Ground-state bootstrap of a circuit of four Josephson junctions on three islands

Superconducting islands 1, 2 and 3 and the ground, 0, are joined by the junctions 1–3, 2–0, 2–3 (area 2, two pairs at a time) and 3–0 (area 2). A junction of the default area, 1, has capacitance C and Josephson energy 4, in units of e²/2C. A further capacitance 2C joins each of 1–0, 2–0 and 3–0. H = 4nᵀc⁻¹n + V, where c is the capacitance matrix in units of C, nⱼ = −i ∂/∂φⱼ counts Cooper pairs, with no cut-off, and
  V = −4 cos φ₂ − 8 cos φ₃ − 4 cos(φ₁ − φ₃) − 8 cos(2φ₂ − 2φ₃).
Bound the ground energy E₀ on both sides.

Bounds, including derived ones, are rounded outwards (lower ones down, upper ones up). Gaps and growth factors come from the printed numbers.

Here c = [3, 0, −1; 0, 5, −2; −1, −2, 7], so the charging energy is (31n₁² + 4n₁n₂ + 10n₁n₃ + 20n₂² + 12n₂n₃ + 15n₃²)/22. The ground state is invariant under (φ₁, φ₂, φ₃) → (−φ₁, −φ₂, −φ₃). For an angle θ, write i[H, θ] = 2κm with [θ, m] = i, and V′ = i[m, V]. The stationarity of m sin tθ is the recursion 2κt⟨m cos tθ m⟩ = ⟨V′ sin tθ⟩ − ½κt³⟨cos tθ⟩. For instance, at t = 1:
  θ = φ₁ − φ₃: κ = 18/11, m = (13n₁ − 2n₂ − 5n₃)/18, V′ = (−4 sin φ₂ − 20 sin φ₃ + 36 sin(φ₁ − φ₃) + 24 sin(2φ₂ − 2φ₃))/9
    ⟨m cos θ m⟩ = (198 + 110⟨cos φ₁⟩ − 81⟨cos(φ₁ − φ₃)⟩ + 22⟨cos(φ₁ + φ₂ − φ₃)⟩ − 110⟨cos(φ₁ − 2φ₃)⟩ − 22⟨cos(φ₁ − φ₂ − φ₃)⟩ − 198⟨cos(2φ₁ − 2φ₃)⟩ + 132⟨cos(φ₁ − 2φ₂ + φ₃)⟩ − 132⟨cos(φ₁ + 2φ₂ − 3φ₃)⟩)/324
  θ = 2φ₂ − 2φ₃: κ = 46/11, m = (−3n₁ + 14n₂ − 9n₃)/46, V′ = (28 sin φ₂ − 36 sin φ₃ + 12 sin(φ₁ − φ₃) + 184 sin(2φ₂ − 2φ₃))/23
    ⟨m cos θ m⟩ = (1012 + 198⟨cos(2φ₂ − φ₃)⟩ + 154⟨cos(φ₂ − 2φ₃)⟩ + 66⟨cos(φ₁ − 2φ₂ + φ₃)⟩ − 529⟨cos(2φ₂ − 2φ₃)⟩ − 154⟨cos(3φ₂ − 2φ₃)⟩ − 198⟨cos(2φ₂ − 3φ₃)⟩ − 66⟨cos(φ₁ + 2φ₂ − 3φ₃)⟩ − 1012⟨cos(4φ₂ − 4φ₃)⟩)/2116

For a real periodic F, H is the local energy ε = (H exp F)/exp F plus a positive form in the operators ∂ⱼ − ∂ⱼF. Take
  F = 1.3 cos φ₂ + 1.7 cos φ₃ + 0.8 cos(φ₁ − φ₃) + 0.8 cos(2φ₂ − 2φ₃)
  ∂₁F = −0.8 sin(φ₁ − φ₃)
  ∂₂F = −1.3 sin φ₂ − 1.6 sin(2φ₂ − 2φ₃)
  ∂₃F = −1.7 sin φ₃ + 0.8 sin(φ₁ − φ₃) + 1.6 sin(2φ₂ − 2φ₃)
  ε = (−15907 − 2720 cos φ₁ − 12400 cos φ₂ − 30100 cos φ₃ − 11840 cos(φ₁ − φ₃) + 3380 cos 2φ₂ + 2652 cos(φ₂ + φ₃) − 2652 cos(φ₂ − φ₃) + 4335 cos 2φ₃ − 832 cos(φ₁ + φ₂ − φ₃) + 2720 cos(φ₁ − 2φ₃) + 832 cos(φ₁ − φ₂ − φ₃) − 4896 cos(2φ₂ − φ₃) − 5824 cos(φ₂ − 2φ₃) + 2304 cos(2φ₁ − 2φ₃) − 1536 cos(φ₁ − 2φ₂ + φ₃) − 20480 cos(2φ₂ − 2φ₃) + 5824 cos(3φ₂ − 2φ₃) + 4896 cos(2φ₂ − 3φ₃) + 1536 cos(φ₁ + 2φ₂ − 3φ₃) + 5888 cos(4φ₂ − 4φ₃))/4400
A sum of squares proves ε ≥ −18, so E₀ ≥ −18.

At level L, an operator O combines products of up to L of V's exponentials, and of up to L − 1 with one nⱼ. Every state has ⟨O†O⟩ ≥ 0, and the ground state is stationary and has ⟨O†[H, O]⟩ ≥ 0 too. The least and greatest ⟨H⟩ that they allow bound E₀, by exactly checked semidefinite duals. The gap is from the lower bound to the best trial energy, relative to the zero-point energy, E₀ − min V ≈ 7.33.

L | operators | lower, from ⟨O†O⟩ alone | lower | upper | gap | seconds
1 | 12 | −17.35 | −17.23 | none | 0.077 | 0.09
2 | 68 | −16.680 | −16.6698 | −8.98 | 5.5×10⁻⁴ | 13

Trial states give E₀ ≤ −15.23 (a product state) and E₀ ≤ −16.6658 (all |nⱼ| ≤ 13). With constraints left out at level 2:

restriction | lower | distance from the best trial energy grows by
only multiples of one term's angle | −16.6742 | ×2.1
no product of two exponentials | −16.698 | ×8.1
no new operator uses φ₂ | −16.679 | ×3.3

The constraints bound other means too. The last two columns are uncertified.

mean of | certified at level 2, with ⟨H⟩ ≤ the trial energy | an optimum of ⟨O†O⟩ ≥ 0 at level 1 | product state
cos(φ₁ − φ₃) | [0.7764, 0.7825] | 0.78 | 0.74
cos φ₂ | [0.8997, 0.9011] | 0.90 | 0.93
cos(2φ₂ − 2φ₃) | [0.7548, 0.7560] | 0.76 | 0.61
cos φ₃ | [0.91767, 0.91827] | 0.92 | 0.95

O = −0.3 sin φ₂ − sin φ₃ − 0.8 sin(φ₁ − φ₃) has zero mean, ⟨O[H, O]⟩ ≤ 0.928 and ⟨O²⟩ ≥ 0.331, so E₁ − E₀ ≤ 2.804 (diagonalization gives 2.537). The harmonic approximation min V + ½Σω, with min V ≈ −24 and ω ≈ 2.77, 4.14, 8.56, gives −16.265, which is provably too high.